A sum of squares for the Hubbard model on a square pyramid

The operator cᵢσ removes an electron of spin σ, with nᵢσ = c†ᵢσcᵢσ and nᵢ = nᵢ↑ + nᵢ↓. Summing over both spins, over all sites and over the bonds 1–2, 1–4, 1–5, 2–3, 2–5, 3–4, 3–5, 4–5, H = −Σ t(c†ᵢσcⱼσ + h.c.) + Σ U nᵢ↑nᵢ↓. There are N particles. Enclose the lowest eigenvalue E₀ for
  (a) t = 2 on 1–2, 1–4, 2–3, 3–4 and 1 elsewhere; U = 1; N = 2
  (b) t = 2 on 1–2, 1–4, 2–3, 3–4 and −1 elsewhere; U = 2; N = 5

Bounds are rounded outwards (lower ones down, upper ones up). Unless stated otherwise, percentages come from the rounded numbers as printed.

(a) The aim is to write the energy as a constant plus squares A†A, whose means cannot be negative. H is unchanged by complex conjugation, ↑ ↔ ↓ and the site permutations (1 2 3 4) and (1 3). Average the ground state over the group that these generate, and write ≃ between operators that then have equal means. Then H ≃ −32c†₁↑c₂↑ − 16c†₁↑c₅↑ + 4n₁↑n₁↓ + n₅↑n₅↓. Take
  A₁ = n₃↓ − c†₃↓c₂↓ (a G condition, as squares of one-body operators are called)
    A₁†A₁ = n₂↓ + n₃↓ − n₂↓n₃↓ − (c†₂↓c₃↓ + h.c.) ≃ 2n₁↑ − 2c†₁↑c₂↑ − n₁↑n₂↑
  A₂ = 5n₂↑ − 6c†₂↑c₅↑ (a G condition)
    A₂†A₂ = 25n₂↑ + 36n₅↑ − 36n₂↑n₅↑ − (30c†₂↑c₅↑ + h.c.) ≃ 25n₁↑ + 36n₅↑ − 60c†₁↑c₅↑ − 36n₁↑n₅↑
  (Σn − 2) ≃ −2 + 8n₁↑ + 2n₅↑, whose mean is 0
Let W = 480A₁†A₁ + 8A₂†A₂ − 145(Σn − 2), and compare it with the energy term by term:
operator | coefficient in W | in 30H
c†₁↑c₂↑ | 480·(−2) = −960 | −960
c†₁↑c₅↑ | 8·(−60) = −480 | −480
n₁↑n₁↓ | 0 | 120
n₅↑n₅↓ | 0 | 30
n₁↑ | 480·2 + 8·25 − 145·8 = 0 | 0
n₁↑n₂↑ | 480·(−1) = −480 | 0
n₅↑ | 8·36 − 145·2 = −2 | 0
n₁↑n₅↑ | 8·(−36) = −288 | 0
1 | −145·(−2) = 290 | 0
So 30H ≃ W − 290 + 2n₅↑ + 120n₁↑n₁↓ + 480n₁↑n₂↑ + 288n₁↑n₅↑ + 30n₅↑n₅↓. As ⟨W⟩ ≥ 0 and products of n's have means in [0, 1] and the other terms in [−½, ½], E₀ ≥ −29/3 ≥ −9.6667.

For an upper bound, fill the orbital (4, 4, 4, 4, 3) with both spins. Then γᵢⱼ = ⟨c†ᵢcⱼ⟩ for one spin is the sum of vᵢvⱼ/|v|² over the orbitals v, so γ₁₁ = γ₂₂ = γ₃₃ = γ₄₄ = γ₁₂ = γ₁₄ = γ₂₃ = γ₃₄ = 16/73, γ₅₅ = 9/73, γ₁₅ = γ₂₅ = γ₃₅ = γ₄₅ = 12/73. By Wick's theorem, ⟨nᵢnⱼ⟩ = γᵢᵢγⱼⱼ − γᵢⱼ², without the last term for opposite spins, so ⟨n₁↑n₁↓⟩ = ⟨n₂↑n₂↓⟩ = ⟨n₃↑n₃↓⟩ = ⟨n₄↑n₄↓⟩ = 256/5329, ⟨n₅↑n₅↓⟩ = 81/5329. This gives −32·(16/73) − 16·(12/73) = −704/73 from the hopping and 4·(256/5329) + 81/5329 = 1105/5329 from the interaction. So ⟨H⟩ ≤ −9.4364.

Hence −9.6667 ≤ E₀ ≤ −9.4364, a gap of 2.4% of the energy that the trial state gains by hopping (9.644). Numerically (uncertified) E₀ ≈ −9.4669, so the lower bound has 87% of the slack. Of the unrounded lower bound's slack in the ground state, in shares rounded to add up, the squares in turn hold 4%, 2%, and the leftover terms 94%.

(b) Average as before. Then H ≃ −32c†₁↑c₂↑ + 16c†₁↑c₅↑ + 8n₁↑n₁↓ + 2n₅↑n₅↓. Take
  A₁ = 3c₁↑ − 3c₂↑ + 3c₃↑ − 3c₄↑ + n₁↓c₁↑
    A₁†A₁ = 9n₁↑ + 9n₂↑ + 9n₃↑ + 9n₄↑ + 7n₁↑n₁↓ − (9c†₁↑c₂↑ − 9c†₁↑c₃↑ + 9c†₁↑c₄↑ + 9c†₂↑c₃↑ − 9c†₂↑c₄↑ + 9c†₃↑c₄↑ + 3n₁↓c†₁↑c₂↑ − 3n₁↓c†₁↑c₃↑ + 3n₁↓c†₁↑c₄↑ + h.c.) ≃ 36n₁↑ − 72c†₁↑c₂↑ + 36c†₁↑c₃↑ + 7n₁↑n₁↓ − 12n₁↑c†₁↓c₂↓ + 6n₁↑c†₁↓c₃↓
  A₂ = 3c†₁↑ + 6c†₂↑ + 12c†₃↑ + 6c†₄↑ − 6c†₅↑ + 2n₁↓c†₁↑ − 4n₃↓c†₃↑
    A₂†A₂ = 261 − 9n₁↑ + 16n₁↓ − 36n₂↑ − 144n₃↑ − 80n₃↓ − 36n₄↑ − 36n₅↑ − 16n₁↑n₁↓ + 80n₃↑n₃↓ − (18c†₁↑c₂↑ + 36c†₁↑c₃↑ + 18c†₁↑c₄↑ − 18c†₁↑c₅↑ + 72c†₂↑c₃↑ + 36c†₂↑c₄↑ − 36c†₂↑c₅↑ + 72c†₃↑c₄↑ − 72c†₃↑c₅↑ − 36c†₄↑c₅↑ + 12n₁↓c†₁↑c₂↑ + 24n₁↓c†₁↑c₃↑ + 12n₁↓c†₁↑c₄↑ − 12n₁↓c†₁↑c₅↑ − 12n₃↓c†₁↑c₃↑ − 24n₃↓c†₂↑c₃↑ − 24n₃↓c†₃↑c₄↑ + 24n₃↓c†₃↑c₅↑ − 8n₁↓n₃↓c†₁↑c₃↑ + h.c.) ≃ 261 − 289n₁↑ − 36n₅↑ − 360c†₁↑c₂↑ − 144c†₁↑c₃↑ + 324c†₁↑c₅↑ + 64n₁↑n₁↓ + 48n₁↑c†₁↓c₂↓ − 24n₁↑c†₁↓c₃↓ − 24n₁↑c†₁↓c₅↓ + 16n₁↑n₃↑c†₁↓c₃↓
  A₃ = c†₃↑c₅↑ + 4n₃↑n₃↓
    A₃†A₃ = n₅↑ + 16n₃↑n₃↓ − n₃↑n₅↑ + (4n₃↓c†₃↑c₅↑ + h.c.) ≃ n₅↑ + 16n₁↑n₁↓ − n₁↑n₅↑ + 8n₁↑c†₁↓c₅↓
  (Σn − 5) ≃ −5 + 8n₁↑ + 2n₅↑, whose mean is 0
Let W = 4A₁†A₁ + A₂†A₂ + 3A₃†A₃ + 18(Σn − 5):
operator | in W | in 20H
c†₁↑c₂↑ | 4·(−72) − 360 = −648 | −640
c†₁↑c₅↑ | 324 | 320
n₁↑n₁↓ | 4·7 + 64 + 3·16 = 140 | 160
n₅↑n₅↓ | 0 | 40
n₁↑ | 4·36 − 289 + 18·8 = −1 | 0
c†₁↑c₃↑ | 4·36 − 144 = 0 | 0
n₁↑c†₁↓c₂↓ | 4·(−12) + 48 = 0 | 0
n₁↑c†₁↓c₃↓ | 4·6 − 24 = 0 | 0
n₅↑ | −36 + 3 + 18·2 = 3 | 0
n₁↑c†₁↓c₅↓ | −24 + 3·8 = 0 | 0
n₁↑n₃↑c†₁↓c₃↓ | 16 | 0
n₁↑n₅↑ | 3·(−1) = −3 | 0
1 | 261 + 18·(−5) = 171 | 0
So 20H ≃ W − 171 + n₁↑ − 3n₅↑ + 8c†₁↑c₂↑ − 4c†₁↑c₅↑ + 20n₁↑n₁↓ + 3n₁↑n₅↑ + 40n₅↑n₅↓ − 16n₁↑n₃↑c†₁↓c₃↓. Thus E₀ ≥ (−171 − 3 − 4 − 2 − 8)/20 = −47/5 = −9.4.

For an upper bound, take the product (unnormalized; a ket lists its sites' occupations 0, ↑, ↓ or 2, and its own creation operators stand in the order of those sites, ↑ before ↓):
  3|20⟩ + 4|↑↓⟩ − 4|↓↑⟩ + 3|02⟩ on sites 1 and 2, with ⟨c†₁↑c₂↑⟩ = ⟨c†₁↓c₂↓⟩ = 12/25, ⟨n₁↑n₁↓⟩ = ⟨n₂↑n₂↓⟩ = 9/50
  3|20↑⟩ + 4|↑↓↑⟩ + 2|↑02⟩ − 4|↓↑↑⟩ + 3|02↑⟩ + 2|0↑2⟩ on sites 3, 4 and 5, with ⟨c†₃↑c₄↑⟩ = 14/29, ⟨c†₃↓c₄↓⟩ = 12/29, ⟨c†₃↑c₅↑⟩ = ⟨c†₄↑c₅↑⟩ = 0, ⟨c†₃↓c₅↓⟩ = ⟨c†₄↓c₅↓⟩ = −7/29, ⟨n₃↑n₃↓⟩ = ⟨n₄↑n₄↓⟩ = 9/58, ⟨n₅↑n₅↓⟩ = 4/29
The blocks are created one after another. Between two of them, hopping has mean 0, and densities are independent. This gives −8·(12/25) − 4·(14/29) − 4·(12/29) + 4·(−7/29) = −6084/725 from the hopping and 4·(9/50) + 4·(9/58) + 2·(4/29) = 1172/725 from the interaction. So ⟨H⟩ = −4912/725 ≤ −6.7751.

Hence −9.4 ≤ E₀ ≤ −6.7751, a gap of 31% of the energy that the trial state gains by hopping (8.392). Numerically E₀ ≈ −7.3738, so the lower bound has 77% of the slack. The squares hold 3%, 20%, 16%, and the leftover terms 61%.